Ground-state bootstrap of an anharmonic well in a magnetic field

A spinless particle of unit mass and charge moves in ℝ³, with ħ = 1, in a uniform field B = 2 along z. H = ½(p − A)² + V, with A = ½B(−y, x, 0) and
  V = x² + 0.5y² + y⁴ + 0.5z² + 0.25z⁴ − 0.5y²z² + 0.5yz.
Bound the ground energy E₀ on both sides.

Bounds, including those on V and trial energies, are rounded outwards (lower ones down, upper ones up). Widths and growth factors come from the printed numbers, and keep two significant digits.

Expanded,
  H = 0.5p_x² + 0.5p_y² + 0.5p_z² − xp_y + yp_x + y⁴ − 0.5y²z² + 0.25z⁴ + 1.5x² + y² + 0.5yz + 0.5z².
Means are averaged over the symmetries x → −x with complex conjugation; (x, y, z) → (−x, −y, −z). The equations of motion are
  i[H, x] = p_x + y
  i[H, y] = p_y − x
  i[H, z] = p_z
  i[H, p_x] = p_y − 3x
  i[H, p_y] = −p_x − 4y³ + yz² − 2y − 0.5z
  i[H, p_z] = y²z − z³ − 0.5y − z
and stationarity gives
  O = xy: ⟨xp_y⟩ + ⟨yp_x⟩ − ⟨x²⟩ + ⟨y²⟩ = 0
  O = xp_x: ⟨p_x²⟩ + ⟨xp_y⟩ + ⟨yp_x⟩ − 3⟨x²⟩ = 0
  O = yp_y: ⟨p_y²⟩ − ⟨xp_y⟩ − ⟨yp_x⟩ − 4⟨y⁴⟩ + ⟨y²z²⟩ − 2⟨y²⟩ − 0.5⟨yz⟩ = 0
  O = zp_z: ⟨p_z²⟩ + ⟨y²z²⟩ − ⟨z⁴⟩ − 0.5⟨yz⟩ − ⟨z²⟩ = 0
  O = p_xp_y: −⟨p_x²⟩ + ⟨p_y²⟩ − 4⟨y³p_x⟩ + ⟨yz²p_x⟩ − 3⟨xp_y⟩ − 2⟨yp_x⟩ − 0.5⟨zp_x⟩ = 0
No operator lowers the ground energy, so ⟨O†[H, O]⟩ ≥ 0:
  O = x − iy: −⟨xp_y⟩ + ⟨yp_x⟩ + ⟨x²⟩ + ⟨y²⟩ + 1 ≥ 0
  O = p_x + ip_y: −⟨p_x²⟩ − ⟨p_y²⟩ − 4⟨y³p_x⟩ + ⟨yz²p_x⟩ + 3⟨xp_y⟩ − 2⟨yp_x⟩ − 0.5⟨zp_x⟩ + 6⟨y²⟩ − 0.5⟨z²⟩ + 2.5 ≥ 0
  O = p_x − ip_y: ⟨p_x²⟩ + ⟨p_y²⟩ + 4⟨y³p_x⟩ − ⟨yz²p_x⟩ − 3⟨xp_y⟩ + 2⟨yp_x⟩ + 0.5⟨zp_x⟩ + 6⟨y²⟩ − 0.5⟨z²⟩ + 2.5 ≥ 0
  O = p_x − ix: −⟨p_x²⟩ + ⟨xp_y⟩ − ⟨yp_x⟩ − 3⟨x²⟩ + 2 ≥ 0
  O = p_z − iz: −⟨p_z²⟩ + ⟨y²z²⟩ − ⟨z⁴⟩ − 0.5⟨y²⟩ − 0.5⟨yz⟩ + 0.5⟨z²⟩ + 1 ≥ 0

The lowest Landau level and V ≥ −0.001, which a sum of squares proves, give E₀ ≥ 0.999. With mixed moments, H equals 2.12 + Σ v†Gv, where the positive pivots of G's Gaussian elimination show that it is a sum of squares:
  v = (z², y², 1), G = [0.25, −0.25, −0.042; −0.25, 1, −0.195; −0.042, −0.195, 0.101], pivots ≈ 0.25, 0.75, 0.019
    v†Gv = y⁴ − 0.5y²z² + 0.25z⁴ − 0.39y² − 0.084z² + 0.101
  v = (p_z, p_y, ip_x, x, iz, iy), G = [0.5, 0, 0.022, 0, −0.532, −0.106; 0, 0.5, −0.297, −0.5, −0.084, −0.825; 0.022, −0.297, 0.5, 0.864, 0, 0.5; 0, −0.5, 0.864, 1.5, 0.039, 0.852; −0.532, −0.084, 0, 0.039, 0.584, 0.25; −0.106, −0.825, 0.5, 0.852, 0.25, 1.39], pivots ≈ 0.50, 0.50, 0.32, 0.0035, 9.7×10⁻⁴, 0.0045
    v†Gv = 0.5p_x² + 0.5p_y² + 0.5p_z² − xp_y + yp_x + 1.5x² + 1.39y² + 0.5yz + 0.584z² − 2.221
So E₀ ≥ 2.12.

By themselves, squares O†O with O above weight 2 add nothing, since their leading terms can't cancel. They count in the rows that impose both ⟨O†O⟩ ≥ 0 and ⟨O†[H, O]⟩ ≥ 0. The weights are 1 for y and z and 2 for x and each momentum. The table has the least and greatest ⟨H⟩ that the constraints allow, for all O up to a weight, from exactly checked semidefinite duals. The width between them is relative to E₀ − min V ≈ 2.36.

constraints | free moments | lower | upper | width | seconds
squares only | 17 | 2.14 | none | — | 0.02
both, weight 2 | 10 | 2.14 | 2.82 | 0.29 | 0.05
both, weight 3 | 35 | 2.3560 | 2.378 | 0.0093 | 0.1
both, weight 4 | 65 | 2.358038 | 2.35819 | 6.4×10⁻⁵ | 0.8
both, weight 5 | 149 | 2.35805715 | 2.35805807 | 3.9×10⁻⁷ | 8

A trial state with 24 oscillator states a mode gives E₀ ≤ 2.35805729. With constraints left out at weight 3, each bound's distance from the opposite end of the best interval, [2.35805715, 2.35805729], grows by the factor in brackets:

restriction | lower | upper
momenta appear in no product | 2.3512 (×3.3) | 2.79 (×22)
no O above weight 2 mixes variables | 2.22 (×67) | 2.61 (×13)
⟨O†[H, O]⟩ ≥ 0 only to weight 2, stationarity kept | 2.14 (×110) | 2.82 (×23)
⟨O†O⟩ only to weight 2 | 2.262 (×47) | 2.82 (×23)

With ⟨H⟩ at most the trial state's energy, the constraints bound other means, beside uncertified values.

mean of | certified at weight 3 | an optimum with squares only
L = xp_y − yp_x | [0.0088, 0.0111] | 0.0064
x² + y² | [0.5386, 0.5420] | 0.60
x² − y² | [0.0564, 0.0607] | −0.032

The trial states (x + iy)ᵐ exp(−(x² + y²)/4v − z²/1.48) have energies
  m = 0: 0.25/v + 925759/1480000 + 2.315v + 3v² ≤ 2.392 at v = 0.26
  m = 1: 0.5/v − 554241/1480000 + 4.63v + 9v² ≤ 3.339 at v = 0.24
At B = 0, weight 3 and a trial state put the ground energy in [2.0718, 2.0740], so the diamagnetic shift is in [0.28405, 0.28626]. In other fields, at weight 3:

B | E₀ | ⟨xp_y − yp_x⟩
1 | [2.146, 2.169] | [0.0061, 0.0114]
3 | [2.665, 2.684] | [0.008, 0.027]
4 | [3.039, 3.055] | [0.006, 0.029]